H in a magnetic field of 1.5 and in a cavity of radius 4, m = −1: finding a lower bound with a short, complete proof

An electron moves at distance r from a charge 1 fixed at the origin, and at distance ρ from the z axis. A magnetic field of strength 1.5 is parallel to z. In the symmetric gauge, and with spin left out, it adds 1.5²/8 times the squared distance from the axis, and 1.5/2 times the angular momentum about it. A hard wall confines it to r ≤ 4. E is the lowest level with angular momentum −1 about the z axis. In atomic units
  H = −∇²/2 + V, with V = −1/r − 3/4 + 9ρ²/32.
A large variational calculation gives a computed E, which guides the searches but is not used in the proofs. The task is to prove a lower bound without a basis set, and to find an upper bound.

The configurations are 0 ≤ ρ ≤ r ≤ 4. The lowest state is unique and has no nodes beyond those that its symmetry forces, so it is χ times a function of r and ρ, where χ = x − iy. As ∇²χ = 0, ∇²(χf) = χΔf, where Δf = ∇²f + 2∇χ·∇f/χ. Then
  |∇r|² = 1, |∇ρ|² = 1, ∇r·∇ρ = ρ/r, Δr = 4/r, Δρ = 3/ρ.

The local energy of φ = χ exp(−S) is
  W = Hφ/φ = V + ΔS/2 − |∇S|²/2.
For any state ψ of this form, integration by parts gives ⟨ψ|H − W|ψ⟩ = ∫|∇ψ − ψ∇φ/φ|²/2 ≥ 0, so E ≥ inf W (Barta's inequality). Here S must be finite inside the region. It may have cusps, but no kink across a surface, which would add a delta function to W. To be checked by hand, the proof must be short, so allow at most 30 terms in the numerator of W minus a constant, as one fraction in r and ρ. Limits are for ε → 0⁺. Proved bounds are rounded outwards.

A beam search adds simple terms to S one at a time, within that limit, with constants sized from the variational calculation. At each step it keeps up to three forms of S, judged by their gap to the computed E and the length of the numerator, and in all it tries about 120. The steps below retrace the start of the winning form, and show in hindsight that all but the last fall short of the final bound. Each new term is compared with others that are picked afterwards, from those that do clearly worse, or from the best few of those that are too long for the search.

Start with S = αr + β ln(16 − r²), for which
  W = (2α − 1)/r − 3/4 + 9ρ²/32 − 5β/(16 − r²) − 2βr²/(16 − r²)² − (α − 2βr/(16 − r²))²/2.
A search over simple configurations finds a few that bound inf W from above.
  At r = ε, ρ = 0 (at the origin, along the axis), εW tends to C₁ = 2α − 1, which must not be negative.
  At r = 3, ρ = 0 (along the axis), W is W₁ = −α²/2 + 6αβ/7 − 18β²/49 + 2α/3 − 53β/49 − 13/12.
So inf W ≤ W₁ + 25C₁/84 = −α²/2 + 6αβ/7 − 18β²/49 + 53α/42 − 53β/49 − 29/21 = −2063/3528 − (42α − 36β − 53)²/3528. Whatever the coefficients, that is at most −0.58.

Some candidates for a term γf, with all the coefficients optimized (computed):
  f | terms in the numerator | best γ | inf W
  ln(3 + r) | 15 | no gain (meaning under about 1% of what is left to gain)
  rρ² | 17 | 0.055 | −0.30
  ρ²/(r(3 + r)) | 29 | 1.9 | −0.32
  rρ²/(5 + r²) | 32 | 0.92 | 0.12
  ρ² | 12 | 0.22 | 0.15
  ρ²/(5 + r²) | 30 | 1.8 | −0.10
  ρ³/(1 + r)² | 54 | no gain
  ρ⁴/r³ | 24 | no gain
The winning form has f = ρ², for which Δf = 8, so that S = αr + β ln(16 − r²) + γρ².
The winning form has two more terms, r² and rρ²/(2 + r), which raise inf W to about 0.203 (computed). But no short proof is found beyond this step, so stop here.
This step's optimum has α ≈ 0.633, β ≈ −0.536 and γ ≈ 0.216. To leave room to round the coefficients, aim for E ≥ 0.14. No short proof of that is found, nor of E ≥ 0.12, so settle for E ≥ 0.1. The best bound proved along the way is E ≥ 0.14, with S = 3r/5 − ln(16 − r²)/2 + 9ρ²/40, but its proof is not short enough to check by hand.

Round the coefficients to fractions one at a time, optimizing the rest again. Repeat with larger denominators, and keep the shortest proof found. With S = r/2 − 3 ln(16 − r²)/8 + ρ²/4,
  ∂S/∂r = 1/2 + 3r/(4(16 − r²)) = (32 + 3r − 2r²)/(4(16 − r²))
  ∂S/∂ρ = ρ/2
  ΔS = 2/r + 2 + 15/(4(16 − r²)) + 3r²/(2(16 − r²)²)
Multiply W − 0.1 by D = 160r(16 − r²)², which is positive, one part at a time:
  D(V − 0.1) = −40960 − 34816r + 5120r² + 4352r³ + 11520rρ² − 160r⁴ − 136r⁵ − 1440r³ρ² + 45r⁵ρ²
  DΔS/2 = 40960 + 45760r − 5120r² − 5300r³ + 160r⁴ + 160r⁵
  D|∇S|²/2 = 5r(32 + 3r − 2r²)² + 20ρ²(16 − r²)(32 + 3r − 2r²) + 20rρ²(16 − r²)²
    = 5120r + 960r² + 10240ρ² − 595r³ + 6080rρ² − 60r⁴ − 1280r²ρ² + 20r⁵ − 700r³ρ² + 40r⁴ρ² + 20r⁵ρ²
  N = D(W − 0.1) = 5824r − 960r² − 10240ρ² − 353r³ + 5440rρ² + 60r⁴ + 1280r²ρ² + 4r⁵ − 740r³ρ² − 40r⁴ρ² + 25r⁵ρ²
Put r = 4v and ρ = 4vw, with 0 ≤ v ≤ 1 and 0 ≤ w ≤ 1. Then
  N = 64vN₁
  N₁ = 364 − 240v − 353v² + 240v³ − 2560vw² + 64v⁴ + 5440v²w² + 5120v³w² − 11840v⁴w² − 2560v⁵w² + 6400v⁶w²
    = (1 − w²)N₂ + w²N₃
  N₂ = 364 − 240v − 353v² + 240v³ + 64v⁴ = 259(1 − v) + (1 − v)²(105 + 229v) + 11v³ + 64v⁴
  N₃ = 364 − 2800v + 5087v² + 5360v³ − 11776v⁴ − 2560v⁵ + 6400v⁶
    Its terms come closest to cancelling near v = 0.94, so try simple squares, including some that are small there, and choose among them by linear programming:
    = 4v(11 − 56v + 48v²)² + 27(5 − 24v + 19v²)²/2 + 33v⁴(11 − 12v)² + 13(1 − 12v²)²(1 − v)² + (1 − v)³(27 + 45v + 452v³)/2 + 2v⁴ + 2v⁵ + 2v⁶
In the final forms, every term is a product of squares and of factors that are nonnegative in the allowed ranges, so W ≥ 0.1 everywhere, and E ≥ 0.1.

For an upper bound, try ψ = χP, with P equal to (16 − r²) times a polynomial. With the parameters optimized (computed), a constant polynomial gives 1.179. Add up to three more terms, one at a time, for as long as each closes at least 5% of the gap to the computed E and leaves the working short.
For the first of them, eight candidates are tried. The best, and a few of those that do clearly worse, would give:
  ρ⁴: 0.772
  r: 0.481
  rρ²: 0.663
Keep r.
The other seven are tried for the next term, and are listed in the same way:
  r² − ρ²: 0.436
  ρ²: 0.479
  r²: 0.288
Keep r².
The other six are tried for the next term, and are listed in the same way:
  r⁴: 0.274
  r³: 0.275
  ρ²: 0.272
  rρ²: 0.276
Keep ρ².

Take S = 0 and P = (16 − r²)(90 − 50r + 8r² − ρ²). By the variational principle E ≤ ⟨WP² + |∇P|²/2⟩/⟨P²⟩, where ⟨X⟩ is the mean of X with weight |χ|². Here
  W = V + ΔS/2 − |∇S|²/2 = −1/r − 3/4 + 9ρ²/32
  P² = 2073600 − 2304000r + 749440r² − 46080ρ² + 83200r³ + 25600rρ² − 101596r⁴ + 1664r²ρ² + 256ρ⁴ + 16600r⁵ − 3200r³ρ² + 1892r⁶ + 332r⁴ρ² − 32r²ρ⁴ − 800r⁷ + 100r⁵ρ² + 64r⁸ − 16r⁶ρ² + r⁴ρ⁴
  |∇P|²/2 = 320000 − 60800r + 25600ρ²/r − 117112r² − 1920ρ² + 37000r³ − 8000rρ² + 8818r⁴ + 1264r²ρ² − 64ρ⁴ − 4800r⁵ + 600r³ρ² + 512r⁶ − 126r⁴ρ² + 6r²ρ⁴
Averaged over directions with weight |χ|², ρ² → 4r²/5, ρ⁴ → 24r⁴/35 and ρ⁶ → 64r⁶/105. The radial integral has the weight r⁴, with r from 0 to 4. Every integrand is then a polynomial.
With the exact means, ⟨P²⟩ ≈ 6934 and ⟨WP² + |∇P|²/2⟩ ≈ 1895, which proves E ≤ 0.274.

Together, 0.1 ≤ E ≤ 0.274, a window of 0.174.